Temple and Lehmann bounds for a power-law potential in the s wave

In the continuum in three dimensions, H = −∇² + V(r) (ħ = 1, mass ½), with V(r) = r^(5/2). Bound the lowest level E with ℓ = 0, using N-term polynomials in r times r e^(−1.5r) or in r² times r e^(−0.6r²) as reduced radial functions. Errors are relative to the kinetic energy.

Bounds are rounded outwards (lower ones down, upper ones up). Errors and the gap come from the printed numbers.

Temple's bound, E ≥ ⟨H⟩ − σ²/(ρ − ⟨H⟩) with σ² = ⟨H²⟩ − ⟨H⟩², follows from (H − E)(H − ρ) ≥ 0. It needs a ρ above ⟨H⟩ and no higher than the rest of this sector's spectrum. Interval arithmetic shows V ≥ −0.895 + 1.6129r². That harmonic potential, a constant plus b²r² with b = 1.27, adds b(4n + 3) to that constant for n nodes. It therefore has its second level at −0.895 + 1.27·7 ≈ 7.995, so take ρ = 7.995. For reference, node counting gives 3.24223231 < E < 3.24223232, with a kinetic energy near 1.80. The tables give the N-term Ritz upper bound, that state's variance and Temple bound, and Lehmann's lower bound. Brackets give errors from the middle of the node count's interval.

For u = r e^(−1.5r), Hu/u = 3/r − 2.25 + r^(5/2). ⟨1/r⟩ = 3/2 = 1.5 and ⟨r^(5/2)⟩ = 35√3 √π/64 ≈ 1.67890, so ⟨H⟩ ≈ 3.92890. The square is 9/r² − 13.5/r + 5.0625 + 6r^(3/2) − 4.5r^(5/2) + r⁵, so ⟨H²⟩ ≈ 40.50000 − 20.25000 + 5.06250 + 6.71558 − 7.55503 + 10.37037 ≈ 34.843 and σ² ≈ 19.407. Temple subtracts 19.407/4.0661 ≈ 4.773.
With u normalized and ru added, the matrices of 1, H and H² are S ≈ [[1, 1], [1, 1.33333]], H ≈ [[3.9289, 3.82797], [3.82797, 7.66895]] and G ≈ [[34.8434, 18.2375], [18.2375, 89.9228]]. From the unrounded entries, Ritz's equation is λ² − 15.7546λ + 46.4313 ≈ 0. Lehmann's bound, the best Temple bound in the span, is the root below ρ of det(G − ρH − λ(H − ρS)), here λ² − 44.1477λ + 10.5268 ≈ 0.
N | Ritz | its σ² | its Temple bound | Lehmann
1 | 3.93 (38%) | 19.4 | −0.85 (227%) | −0.85 (227%)
2 | 3.93 (38%) | 18.28 | −0.57 (212%) | 0.23 (167%)
3 | 3.43 (10%) | 5.07 | 2.31 (52%) | 2.78 (26%)
4 | 3.296 (3.0%) | 3.81 | 2.48 (42%) | 3.05 (11%)
6 | 3.266 (1.3%) | 1.734 | 2.89 (20%) | 3.151 (5.1%)
8 | 3.2462 (0.22%) | 0.588 | 3.12 (6.8%) | 3.220 (1.2%)
At N = 8 (50 ms), the Ritz state's innermost 1% of probability carries 80% of σ², and its outermost 1% carries 8%.

For u = r e^(−0.6r²), Hu/u = 3.6 − 1.44r² + r^(5/2). ⟨r²⟩ = 5/4 = 1.25 and ⟨r^(5/2)⟩ ≈ 1.444979, so ⟨H⟩ ≈ 3.244979. The square is 12.96 − 10.368r² + 7.2r^(5/2) + 2.0736r⁴ − 2.88r^(9/2) + r⁵, so ⟨H²⟩ ≈ 12.960000 − 12.960000 + 10.403851 + 5.400000 − 9.536863 + 4.291936 ≈ 10.55892 and σ² ≈ 0.02903. Temple subtracts 0.02903/4.750 ≈ 0.006112.
Adding r²u gives S ≈ [[1, 1.25], [1.25, 2.60417]], H ≈ [[3.24498, 4.06141], [4.06141, 13.7857]] and G ≈ [[10.5589, 13.3208], [13.3208, 89.8158]]. From the unrounded entries, Ritz's equation is λ² − 11.59929λ + 27.10955 ≈ 0. Lehmann's is λ² − 12.42023λ + 29.73951 ≈ 0.
N | Ritz | its σ² | its Temple bound | Lehmann
1 | 3.2450 (0.15%) | 0.0290 | 3.2388 (0.19%) | 3.2388 (0.19%)
2 | 3.24498 (0.15%) | 0.0289 | 3.2388 (0.19%) | 3.2392 (0.17%)
3 | 3.24243 (0.011%) | 0.00318 | 3.24176 (0.026%) | 3.24179 (0.025%)
4 | 3.242245 (0.00070%) | 0.000278 | 3.242186 (0.0026%) | 3.242187 (0.0025%)
6 | 3.24223331 (0.000055%) | 0.0000348 | 3.2422259 (0.00036%) | 3.2422260 (0.00035%)
8 | 3.24223255 (0.000013%) | 0.0000107 | 3.2422302 (0.00012%) | 3.2422303 (0.00011%)
At N = 8 (60 ms), the Ritz state's innermost 1% of probability carries 25% of σ², and its outermost 1% carries 22%.

With ρ = 7.995, the tables give at best 3.2422303 ≤ E ≤ 3.24223255, a gap of 0.00013%.